Magnetization steps of spins 3/2 on a sawtooth chain of 3 triangles

All 7 sites have spin s = 3/2. H = Σ J Sᵢ·Sⱼ over 9 bonds:
J = 2 on 1–2, 2–3, 3–4, 4–5, 5–6, 6–7
J = 1 on 1–3, 3–5, 5–7
Bound the lowest energy E(S) of each total spin. With M the total Sᶻ, which M are provably the ground state's in H − hM?

Bounds on E(S) are rounded outwards (lower ones down, upper ones up). Gaps, steps and percentages come from the printed numbers.

The polarized state has E(21/2) = 6×4.5 + 3×2.25 = 33.75. A magnon Σ uᵢS⁻ᵢ lowers this by ε if εuᵢ = Σⱼ J sⱼ(uᵢ − uⱼ). Here Σⱼ J sⱼ is 4.5 on {1,7}, 6 on {2,4,6} and 9 on {3,5}, which leads to ε(ε − 12)²(ε² − 9ε + 9)(ε² − 12ε + 63/2) = 0. The largest ε is 12 (2-fold). With each spin split into 2s spins 1/2, magnons are bosons whose hard cores and SᶻSᶻ repulsion (J > 0) only raise the energy, so E(21/2 − k) ≥ 33.75 − 12k, and ε is the saturation field. A mode with this ε has u = 1 on {2,4} and −2 on {3}, and 0 elsewhere.

For S = 5/2, split H − M into solvable pieces, whose minima add up to a lower bound. S(A) sums the spins on the sites A, and a ⊗ b → c gives the sizes of two spins and of their sum. M′ is a piece's own M:
  S₁·S₂ − M′ is least at 3/2 ⊗ 3/2 → 0: −3.75 − 1×0 = −3.75; likewise S₆·S₇
  S₃·S(2,4) is least at 3/2 ⊗ 3 → 3/2: −6; likewise S₅·S(4,6)
  0.5 S(1,2,3)² is least at spin 1/2: 0.5×0.75 = 0.375; likewise S(5,6,7)²
  0.5 S(3,4,5)² − M′ is least at spin 1/2: 0.5×0.75 − 1×(1/2) = −0.125
Bonds in several pieces get their full J: 2×1 = 2 on 1–2, 2–3, 3–4 (and bonds equivalent by symmetry). The pieces' fields total 1 on every site. Subtract the squares' s(s+1) terms, 16.875. The sum is −2×3.75 − 2×6 + 2×0.375 − 0.125 − 16.875 = −35.75, so at M = S, E(S) ≥ −35.75 + S.

A moment bound minimizes ⟨H⟩ requiring only ⟨O†O⟩ ≥ 0 for spin polynomials O of a given degree (at degree 3, scalars and vectors on connected sites), and that S² acts as S(S+1) in the moments used. From degree 2 it also uses two facts about a sector's lowest state: ⟨[H, Sᵢ·Sⱼ×Sₖ]⟩ = 0, and ⟨[O, [H, O]]⟩ ≥ 0 for O = Σ c Sᵢ·Sⱼ. At S = 5/2 the sizes are 12 (<0.1 s), 135 (<0.1 s) and 449 (0.2 s) moments. Certified bounds on E(S), with the pieces retuned for each S:
S | multiplets | magnons ≥ | pieces ≥ | degree 1 ≥ | degree 2 ≥ | degree 3 ≥ | trial ≤
19/2 | 6 | 21.750 | 20.250 | 9.729 | 21.386 | 21.740 | 21.750
17/2 | 21 | 9.750 | 7.750 | −0.123 | 10.441 | 10.613 | 10.639
15/2 | 56 | −2.250 | −2.250 | −8.550 | 0.871 | 1.092 | 1.303
13/2 | 119 | −14.250 | −12.250 | −15.571 | −7.348 | −7.083 | −7.013
11/2 | 210 | −26.250 | −19.750 | −21.256 | −14.249 | −13.938 | −13.711
9/2 | 315 | −38.250 | −26.500 | −25.726 | −19.837 | −19.500 | −19.404
7/2 | 400 | −50.250 | −30.000 | −29.326 | −24.101 | −23.766 | −23.444
5/2 | 426 | −62.250 | −33.250 | −32.051 | −27.253 | −26.965 | −26.848
3/2 | 364 | −74.250 | −33.750 | −33.751 | −29.280 | −29.107 | −29.038
1/2 | 210 | −86.250 | −33.750 | −33.695 | −29.312 | −29.062 | −28.940

Relative to the spectrum's width, about 33.75 + 29.038 = 62.788, the worst gaps to the trial energies are 91% for magnons (at S = 1/2), 11% for pieces (at S = 9/2), 19% for degree 1 (at S = 19/2), 1.0% for degree 2 (at S = 7/2) and 0.51% for degree 3 (at S = 7/2).

M = S is lowest wherever its trial energy − hS is below the lower bound − hS′ of every other spin S′. That proves these steps below saturation:
  M = 3/2 between h = −29.038 + 29.062 = 0.024 and −26.965 + 29.038 = 2.073
  M = 5/2 between h = −26.848 + 29.107 = 2.259 and −23.766 + 26.848 = 3.082
  M = 7/2 between h = −23.444 + 26.965 = 3.521 and −19.5 + 23.444 = 3.944
  M = 9/2 between h = −19.404 + 23.766 = 4.362 and −13.938 + 19.404 = 5.466
  M = 11/2 between h = −13.711 + 19.5 = 5.789 and −7.083 + 13.711 = 6.628
  M = 13/2 between h = −7.013 + 13.938 = 6.925 and 1.092 + 7.013 = 8.105
  M = 15/2 between h = 1.303 + 7.083 = 8.386 and 10.613 − 1.303 = 9.31
  M = 17/2 between h = 10.639 − 1.092 = 9.547 and 21.75 − 10.639 = 11.111
  M = 19/2 between h = 21.75 − 10.613 = 11.137 and 33.75 − 21.75 = 12
The widest of these, at 1/7 of the full M, spans 17% of the saturation field. The table leaves M = 1/2 undecided.